Seven strictly correlated electrons in a dome-shaped dot with a dome-shaped core

In the continuous plane, seven electrons have a density ρ that is the sum of a part ∝ (1 − r²/4)² for r < 2, holding 1.5, and a part ∝ √(1 − r²/36) for r < 6, holding 5.5. Pairs at distance d repel with w = exp(−d/2)/d. V is the least mean repulsion of any plan, a joint distribution of the 7 positions with density ρ.

Bounds on V are rounded outwards (lower ones down, upper ones up), and percentages come from the printed numbers unless stated otherwise.

A first bound uses only ∫r²ρ = 1.5·1 + 5.5·14.4 = 80.7. As Σ_{i<j} d² = 7Σ|r_i|² − |Σr_i|², the mean d² of the 21 pairs is at most (1/3)·80.7 = 26.9, and since w is falling and convex in d², V is at least 21 times w at that d²: V ≥ 0.302.

Upper bounds. The mean number N(r) within r is 1, 2, … at r = 0.945, 1.59, 2.62, 3.46, 4.20, 4.94. Cut ρ into 1400 thin annuli of equal weight, deal them into 200 equally likely configurations, optimize each one's angles and rotate it at random. Placing electrons at N(r) = t, 1 + t, 2 + t, … for 0 < t < 1 gives V ≤ 0.9588, the zigzag t, 2 − t, 2 + t, 4 − t, 4 + t, … gives 0.9166, and annealing the deal gives 0.9093 (8 s).

Lower bounds. Suppose w ≥ g = u(r) + u(r′) + Σ_{l≤L} K_l(r, r′) cos lθ at all radii and mutual angles θ, where each kernel K_l is positive semidefinite. Summed over all pairs and self-pairs, its term is a sum of squared multipole moments, which average at least those of ρ (zero for l > 0). So V ≥ 6∫ρu + ½∬ρρK₀ − ½Σ∫ρK_l(r, r). A semidefinite program finds g in 18 radial splines, and interval arithmetic checks it everywhere, lowering it slightly where needed. Gaps to the best plan are relative to its repulsion:
L | unknowns | V ≥ | gap | time | g at r = r′ = 3.1
0 | 171 | 0.5614 | 38% | 4 s | 0.0073
1 | 342 | 0.8249 | 9.3% | 5 s | 0.0229 + 0.0215 cos θ
2 | 513 | 0.8931 | 1.8% | 7 s | 0.0402 + 0.0483 cos θ + 0.0154 cos 2θ
3 | 684 | 0.9053 | 0.44% | 9 s | 0.0487 + 0.0604 cos θ + 0.0238 cos 2θ + 0.0053 cos 3θ
4 | 855 | 0.9057 | 0.40% | 12 s | 0.0489 + 0.0607 cos θ + 0.0240 cos 2θ + 0.0055 cos 3θ + 0.0001 cos 4θ
6 | 1197 | 0.9059 | 0.37% | 14 s | 0.0490 + 0.0613 cos θ + 0.0244 cos 2θ + 0.0056 cos 3θ + 0.0001 cos 4θ + 0.0002 cos 5θ
8 | 1539 | 0.9061 | 0.35% | 20 s | 0.0491 + 0.0613 cos θ + 0.0238 cos 2θ + 0.0058 cos 3θ + 0.0001 cos 4θ + 0.0001 cos 5θ + 0.0001 cos 6θ + 0.0004 cos 7θ
12 | 2223 | 0.9062 | 0.34% | 34 s | 0.0491 + 0.0612 cos θ + 0.0238 cos 2θ + 0.0058 cos 3θ + 0.0001 cos 4θ + 0.0001 cos 5θ + 0.0004 cos 7θ + 0.0001 cos 10θ
Terms of g under 0.00005 in size are left out.

So 0.9062 ≤ V ≤ 0.9093. What follows is uncertified. In the best plan, multipole fluctuations account for 9% of the unrounded gap (l = 0), 25% (l = 1), 4% (l = 2), 3% (l = 3), 3% (l = 4), 4% (l = 5) and 3% (l = 7). The rest is any other l, w − g on the plan's pairs, and discretization.

The bound's derivative approximates the Kantorovich potential v = δV/δρ; a trap −v would balance the repulsion. The last three columns are averages over the best plan, for an electron at r and for the count within r:
r | N(r) | ρ | v − v(5.7) | outward force | distance to nearest neighbour | count's variance
0.39 | 0.20 | 0.40 | 0.819 | 0.18 | 1.8 | 0.16
0.7 | 0.60 | 0.35 | 0.749 | 0.25 | 1.8 | 0.24
1.1 | 1.27 | 0.25 | 0.638 | 0.29 | 1.8 | 0.19
1.5 | 1.88 | 0.14 | 0.524 | 0.28 | 1.9 | 0.19
2.2 | 2.57 | 0.068 | 0.351 | 0.21 | 2.4 | 0.25
2.8 | 3.19 | 0.065 | 0.242 | 0.15 | 2.7 | 0.18
3.3 | 3.80 | 0.061 | 0.173 | 0.12 | 3.0 | 0.44
3.8 | 4.45 | 0.056 | 0.119 | 0.098 | 3.2 | 0.34
4.3 | 5.13 | 0.051 | 0.0763 | 0.077 | 3.5 | 0.12
4.8 | 5.81 | 0.044 | 0.0428 | 0.059 | 3.9 | 0.80
5.3 | 6.43 | 0.034 | 0.0168 | 0.045 | 4.3 | 0.66
5.7 | 6.83 | 0.023 | 0 | 0.037 | 4.5 | 0.28

How closely the rounded series for g follow w at r = r′ = 3.1:
θ | w | L = 1 | L = 2 | L = 4 | L = 12
15° | 0.8245 | 0.0437 | 0.1002 | 0.1323 | 0.1328
30° | 0.2794 | 0.0415 | 0.0897 | 0.1134 | 0.1136
45° | 0.1287 | 0.0381 | 0.0744 | 0.0878 | 0.0884
60° | 0.0685 | 0.0337 | 0.0567 | 0.0617 | 0.0622
75° | 0.0401 | 0.0285 | 0.0394 | 0.0400 | 0.0401
90° | 0.0255 | 0.0229 | 0.0248 | 0.0250 | 0.0253
105° | 0.0174 | 0.0173 | 0.0144 | 0.0163 | 0.0172
120° | 0.0127 | 0.0122 | 0.0084 | 0.0120 | 0.0121
150° | 0.0084 | 0.0043 | 0.0061 | 0.0083 | 0.0084
180° | 0.0073 | 0.0014 | 0.0073 | 0.0068 | 0.0056

Each program's dual is a relaxed pair distribution. In any plan 7 + 2⟨Σ_{i<j} cos lθ⟩ is a mean square, but these distributions need to keep it nonnegative only for l ≤ L:
l | L = 1 | L = 2 | L = 4 | L = 12 | plan
1 | 0.8 | 0.1 | 0.04 | 0.04 | 0.1
2 | −28 | 2.9 | 2.2 | 2.2 | 1.9
3 | 21 | −15 | 1.7 | 1.8 | 1.4
4 | 31 | 25 | 4 | 5 | 5
5 | −10 | 1.5 | 21 | 20 | 13
6 | −5 | 14 | 1.2 | 1.9 | 4

Some of the plan's configurations, as radii and angles from the outermost, with their repulsion before rounding:
5.6 at 0°, 5.6 at 78°, 3.2 at 219°, 2.5 at 300°, 2.5 at 138°, 1.6 at 39°, 0.28 at 219°: repulsion 0.870
5.4 at 0°, 5.1 at 75°, 3.5 at 212°, 3.0 at 294°, 2.2 at 133°, 1.4 at 30°, 0.48 at 233°: repulsion 0.895
4.7 at 0°, 4.6 at 72°, 3.9 at 217°, 2.8 at 138°, 2.7 at 295°, 1.1 at 36°, 0.64 at 214°: repulsion 0.899
4.8 at 0°, 4.7 at 76°, 3.9 at 204°, 3.4 at 290°, 1.8 at 131°, 1.1 at 24°, 0.77 at 241°: repulsion 0.934
5.0 at 0°, 4.4 at 78°, 3.9 at 197°, 3.8 at 288°, 1.5 at 129°, 1.2 at 17°, 0.89 at 246°: repulsion 0.941